Bounds on Be₂H⁷⁺ (line, R = 0.8 bohr) carried over from other molecules

Two electrons move in the continuum around fixed nuclei: Be(1), Be(2) and H lie on a line in that order, with spacing R, where R = 0.8. In atomic units Ĥ = h₁ + h₂ + 1/r₁₂, with h = −∇²/2 − 4/r_Be(1) − 4/r_Be(2) − 1/r_H. Energies omit the nuclear repulsion, 4/0.8 + 16/0.8 + 4/1.6 = 27.5. The point group is C∞v, of whose rotations about the z axis only multiples of 45° are used to sort the states. How well do certified results for other charges and sizes bound the energy E of its lowest singlet and triplet, with no new integral?

Bounds are rounded outwards (lower ones down, upper ones up), with L/κ and its weighted sum rounded down and the cost of missing charge up. Percentages come from the printed numbers.

Let another molecule have the certified lower bound L, and fit on some of these centres when enlarged κ times. Scaling gives κT − ΣZ/r + 1/r₁₂ ≥ L/κ with its charges Z, where T is the kinetic energy. From a library of solved molecules of comparable charge and size, a linear program picks some, with weights w that use no more repulsion than Ĥ has (Σw ≤ 1), and leave a share t = 1 − Σwκ ≥ 0 of T. If charges totalling z are missing once w is rounded down, they and tT are bounded like a hydrogenic atom, which costs z²/t for singlets and 5z²/(8t) for triplets. Then E is at least Σ wL/κ less that cost. Each row names a molecule, its charges and the centres that it is put on, and κ is the first two centres' distance here over that in the molecule (rounded up if irrational).

singlets of diatomics | L | κ | Z at Be(1) | Z at Be(2) | Z at H | L/κ | w
Li₂⁴⁺ (3, 3) on Be(1), Be(2) | −13.512 | 0.8/1.25 = 0.64 | 3 | 3 | 0 | −21.113 | 11/24
Li₂⁴⁺ (3, 3) on Be(2), H | −13.512 | 0.8/1.25 = 0.64 | 0 | 3 | 3 | −21.113 | 1/6
N₂¹²⁺ (7, 7) on Be(1), Be(2) | −79.698 | 0.8/0.5 = 1.6 | 7 | 7 | 0 | −49.812 | 17/56
N₂¹²⁺ (7, 7) on Be(1), H | −62.137 | 1.6/1 = 1.6 | 7 | 0 | 7 | −38.836 | 1/14
weighted sum |  | 1 | 4 | 4 | 1 | −31.0912 | 1

No charge is missing, so E ≥ −31.0912.

singlets of up to three centres | L | κ | Z at Be(1) | Z at Be(2) | Z at H | L/κ | w
Be₂Li⁹⁺ (4, 4, 3) on Be(1), Be(2), H | −32.273 | 0.8/0.8 = 1 | 4 | 4 | 3 | −32.273 | 1/3
Be₂⁶⁺ (4, 4) on Be(1), Be(2) | −26.344 | 0.8/0.8 = 1 | 4 | 4 | 0 | −26.344 | 2/3
weighted sum |  | 1 | 4 | 4 | 1 | −28.3204 | 1

No charge is missing, so E ≥ −28.3204. From above, the library's best singlet trial function for this shape, that of Li₂H⁵⁺ (3, 3, 1) on Be(1), Be(2), H, with κ = 0.8, has T ≤ 8.120, 1/r₁₂ ≤ 1.366 and Σ1/r ≥ 3.729 at Be(1), 4.386 at Be(2) and 1.539 at H, so E ≤ 8.120/0.8² + (1.366 − 4·3.729 − 4·4.386 − 1.539)/0.8 ≤ −28.103.

triplets of diatomics | L | κ | Z at Be(1) | Z at Be(2) | Z at H | L/κ | w
LiHe³⁺ (3, 2) on Be(2), Be(1) | −9.062 | 0.8/1.5 = 8/15 | 2 | 3 | 0 | −16.992 | 0.518
CB⁹⁺ (6, 5) on Be(2), Be(1) | −46.157 | 0.8/0.6 = 4/3 | 5 | 6 | 0 | −34.618 | 0.092
C₂¹⁰⁺ (6, 6) on Be(1), H | −44.837 | 1.6/1.25 = 1.28 | 6 | 0 | 6 | −35.029 | 0.069
OC¹²⁺ (8, 6) on Be(2), Be(1) | −74.797 | 0.8/0.5 = 1.6 | 6 | 8 | 0 | −46.749 | 0.236
ON¹³⁺ (8, 7) on Be(1), H | −70.569 | 1.6/1 = 1.6 | 8 | 0 | 7 | −44.106 | 0.083
weighted sum |  | 9353/9375 | 3.99 | 3.994 | 0.995 | −29.0973 | 0.998

With z = 0.01 + 0.006 + 0.005 and t = 22/9375, E ≥ −29.0973 − 0.1175 = −29.2148.

triplets of up to three centres | L | κ | Z at Be(1) | Z at Be(2) | Z at H | L/κ | w
Be₂Li⁹⁺ (4, 4, 3) on Be(1), Be(2), H | −30.090 | 0.8/0.8 = 1 | 4 | 4 | 3 | −30.090 | 1/3
Be₂⁶⁺ (4, 4) on Be(1), Be(2) | −24.146 | 0.8/0.8 = 1 | 4 | 4 | 0 | −24.146 | 2/3
weighted sum |  | 1 | 4 | 4 | 1 | −26.1274 | 1

No charge is missing, so E ≥ −26.1274. From above, the library's best triplet trial function for this shape, that of Li₂H⁵⁺ (3, 3, 1) on Be(1), Be(2), H, with κ = 0.8, has T ≤ 10.342, 1/r₁₂ ≤ 0.924 and Σ1/r ≥ 4.111 at Be(1), 4.149 at Be(2) and 1.567 at H, so E ≤ 10.342/0.8² + (0.924 − 4·4.111 − 4·4.149 − 1.567)/0.8 ≤ −25.944.

Solving this system directly shows the losses. In brackets is each bound's distance from the direct upper bound, relative to the ionization energy (the ion's ground energy, from a separate trial function, less this level's upper bound: −15.058 + 28.182 = 13.124 for ¹Σ⁺, −15.058 + 26.034 = 10.976 for ³Σ⁺):

spin | direct enclosure | direct, without electron repulsion | carried lower bounds | carried upper bound
singlet | [−28.1827700, −28.1826870] | −30.124 (15%) | −31.0912 (22%), −28.3204 (1.0%) | −28.103 (0.61%)
triplet | [−26.0343603, −26.0343223] | −27.255 (11%) | −29.2148 (29%), −26.1274 (0.85%) | −25.944 (0.82%)

The carried bounds alone put the triplet at least 1.9756 above the singlet.